Charge transfer with four strictly correlated electrons on 9 sites of a square lattice

A finite lattice model has four electrons, at most one per site. The sites are A (0,0), B (1,0), C (2,0), D (0,1), E (5,0), F (6,0), G (7,0), H (8,0), J (7,1):

  A B C     E F G H
  D             J

The gate-screened pair energy 200(1/r − 1/√(r² + 36)) is rounded to w = 167, 109, 68, 58, 37, 22, 14, 14, 10, 9, 7, 7, 5, 5 at squared distances r² = 1, 2, 4, 5, 9, 16, 25, 26, 36, 37, 49, 50, 64, 65. For 0 ≤ x ≤ 0.5 the mean occupations are ρ = A 1 − x, B 0.5 − x, C 0.3 + x, D 0.7 − x, E 0.1 + x, F 0.5, G 0.3, H 0.4, J 0.2 + x. A plan is a mixture of configurations (lists of occupied sites) with these means, and V(x) is the least mean repulsion of any plan.

The pair energies are
    B   C   D  E   F   G   H   J
A 167  68 167 14  10   7   5   7
B     167 109 22  14  10   7   9
C          58 37  22  14  10  14
D             14   9   7   5   7
E                167  68  37  58
F                    167  68 109
G                        167 167
H                            109

Lower bounds. For a potential u on the sites, let c be the least of repulsion minus summed u over the 126 configurations. Averaging over a plan gives V(x) ≥ c + Σ u_i ρ_i(x), a line of slope u_C + u_E + u_J − u_A − u_B − u_D. Each u below is optimal at the stated x, and a configuration that attains c is in brackets.
1. At x = 0, u = (264, 212, 67, 205, 13, 55, 45, 0, 45) has c = 476 − 736 = −260 (ABDF) and Σuρ = 584.9 − 556x, so V ≥ 324.9 − 556x.
2. At x = 0.5, u = (11, 24, 47, 0, 165, 232, 205, 113, 160) has c = 208 − 428 = −220 (ACEG) and Σuρ = 308.3 + 337x, so V ≥ 88.3 + 337x.
3. Lines 1 and 2 cross at x ≈ 0.26, where u = (85, 38, 0, 74, 17, 55, 96, 38, 85) has c = 183 − 178 = 5 (ACFH) and Σuρ = 246 − 95x, so V ≥ 251 − 95x.
4. Lines 1 and 3 cross at x ≈ 0.16, where u = (181, 132, 44, 122, 0, 39, 79, 24, 69) has c = 277 − 382 = −105 (ABEJ) and Σuρ = 412.2 − 322x, so V ≥ 307.2 − 322x.
5. Lines 2 and 3 cross at x ≈ 0.38, where u = (21, 33, 0, 10, 44, 110, 157, 66, 113) has c = 208 − 222 = −14 (ACEG) and Σuρ = 200 + 93x, so V ≥ 186 + 93x.
6. Lines 1 and 4 cross at x ≈ 0.08, where u = (210, 158, 70, 151, 16, 58, 45, 0, 45) has c = 271 − 426 = −155 (ABFH) and Σuρ = 468.8 − 388x, so V ≥ 313.8 − 388x.
7. Lines 3 and 4 cross at x ≈ 0.25, where u = (176, 129, 44, 118, 0, 38, 79, 21, 68) has c = 288 − 384 = −96 (ABEG) and Σuρ = 401 − 311x, so V ≥ 305 − 311x.
8. Lines 3 and 5 cross at x ≈ 0.35, where u = (80, 33, 0, 69, 17, 56, 103, 39, 86) has c = 208 − 200 = 8 (ACEG) and Σuρ = 238.2 − 79x, so V ≥ 246.2 − 79x.
9. Lines 2 and 5 cross at x ≈ 0.40, where u = (11, 23, 46, 0, 164, 230, 203, 112, 159) has c = 208 − 424 = −216 (ACEG) and Σuρ = 305.2 + 335x, so V ≥ 89.2 + 335x.
10. Lines 1 and 6 cross at x ≈ 0.07, where u = (264, 212, 70, 205, 16, 58, 45, 0, 45) has c = 476 − 739 = −263 (ABDF) and Σuρ = 587.6 − 550x, so V ≥ 324.6 − 550x.

Upper bounds. At both ends, and wherever the highest line changes, a plan attains it:
x = 0: 0.3 ABFH + 0.3 ACDG + 0.1 ABDF + 0.1 ABDJ + 0.1 ADEJ + 0.1 ADFH costs 0.3·271 + 0.3·321 + 0.1·476 + 0.1·466 + 0.1·267 + 0.1·264 = 324.9.
Lines 1 and 10, x = 0.3/6 = 0.05: 0.35 ABFH + 0.3 ACDG + 0.15 ADEJ + 0.05 ABDF + 0.05 ACDJ + 0.05 ADFJ + 0.05 BDFH costs 0.35·271 + 0.3·321 + 0.15·267 + 0.05·476 + 0.05·321 + 0.05·309 + 0.05·212 = 297.1.
Lines 10 and 6, x = 10.8/162 = 1/15: 11/30 ABFH + 0.3 ACDG + 1/6 ADEJ + 1/30 ACDF + 1/30 ACDJ + 1/30 ADFJ + 1/30 BDFH + 1/30 BDFJ costs (11/30)·271 + 0.3·321 + (1/6)·267 + (1/30)·334 + (1/30)·321 + (1/30)·309 + (1/30)·212 + (1/30)·257 = 4319/15.
Lines 6 and 4, x = 6.6/66 = 0.1: 0.3 ABFH + 0.3 ACDG + 0.2 ADEJ + 0.1 ACFH + 0.1 BDFJ costs 0.3·271 + 0.3·321 + 0.2·267 + 0.1·183 + 0.1·257 = 275.
Lines 4 and 7, x = 2.2/11 = 0.2: 0.3 ACFH + 0.2 ADEG + 0.2 BDFJ + 0.1 ABEJ + 0.1 ACDG + 0.1 ACHJ costs 0.3·183 + 0.2·277 + 0.2·257 + 0.1·277 + 0.1·321 + 0.1·213 = 242.8.
Lines 7 and 3, x = 54/216 = 0.25: 0.25 ACFH + 0.2 ADEG + 0.15 ACFJ + 0.15 ACHJ + 0.1 BDEG + 0.1 BDFJ + 0.05 BDEJ costs 0.25·183 + 0.2·277 + 0.15·230 + 0.15·213 + 0.1·230 + 0.1·257 + 0.05·219 = 227.25.
Lines 3 and 8, x = 4.8/16 = 0.3: 0.3 ACFJ + 0.2 BDEG + 0.1 ACFH + 0.1 ACHJ + 0.1 ADEG + 0.1 AEHJ + 0.1 CDFH costs 0.3·230 + 0.2·230 + 0.1·183 + 0.1·213 + 0.1·277 + 0.1·230 + 0.1·172 = 222.5.
Lines 8 and 5, x = 60.2/172 = 0.35: 0.3 ACFJ + 0.2 AEHJ + 0.2 CDFH + 0.15 BDEG + 0.1 ACEG + 0.05 ACGJ costs 0.3·230 + 0.2·230 + 0.2·172 + 0.15·230 + 0.1·208 + 0.05·277 = 218.55.
Lines 5 and 9, x = 96.8/242 = 0.4: 0.2 ACEG + 0.2 ACFJ + 0.2 CDFH + 0.1 AEGJ + 0.1 AEHJ + 0.1 BEHJ + 0.1 CDFJ costs 0.2·208 + 0.2·230 + 0.2·172 + 0.1·321 + 0.1·230 + 0.1·242 + 0.1·219 = 223.2.
Lines 9 and 2, x = 0.9/2 = 0.45: 0.2 ACFJ + 0.15 ACEG + 0.15 AEGJ + 0.15 CDFH + 0.15 CEHJ + 0.1 CDFJ + 0.05 AEFH + 0.05 BEHJ costs 0.2·230 + 0.15·208 + 0.15·321 + 0.15·172 + 0.15·265 + 0.1·219 + 0.05·301 + 0.05·242 = 239.95.
x = 0.5: 0.2 ACEG + 0.2 CDFJ + 0.2 CEHJ + 0.1 ACFJ + 0.1 AEFH + 0.1 AEGJ + 0.1 CFHJ costs 0.2·208 + 0.2·219 + 0.2·265 + 0.1·230 + 0.1·301 + 0.1·321 + 0.1·332 = 256.8.
Mixing neighbouring plans attains it in between, so V is exact throughout. Its greatest sag below its end-to-end chord is 63.6, and relative to that the largest gap was 76% with 2 lines, 31% with 3, 9.1% with 4, 2.5% with 5, 1.2% with 6 or 7, 0.16% with 8 and 0.15% with 9.

At a kink two potentials are optimal, so their difference stops a combination of counts n from fluctuating:
x | slope | in every optimal plan
0.05 | −556 → −550 | n(CEF) = 1
1/15 | −550 → −388 | n(ABD) = 2
0.1 | −388 → −322 | 63n(G) + 53n(HJ) + 13n(E) + 10n(F) + 3n(BC) = 66, and also n(ADF) = 2
0.2 | −322 → −311 | 5n(A) + 4n(D) + 3n(BH) + n(FJ) = 9, and also n(BGH) = 1
0.25 | −311 → −95 | 108n(AB) + 61n(CD) = 169
0.3 | −95 → −79 | 12n(G) + 6n(FHJ) + 5n(CE) = 17, and also n(CE) = 1
0.35 | −79 → 93 | 27n(FG) − 27n(BC) − 86n(AD) = −86, and also n(AD) = 1
0.4 | 93 → 335 | 37n(EF) − 28n(ABD) = 9
0.45 | 335 → 337 | n(FG) − n(AD) = 0
For any bias b between 93 and 335, V(x) − bx is least at x = 0.4.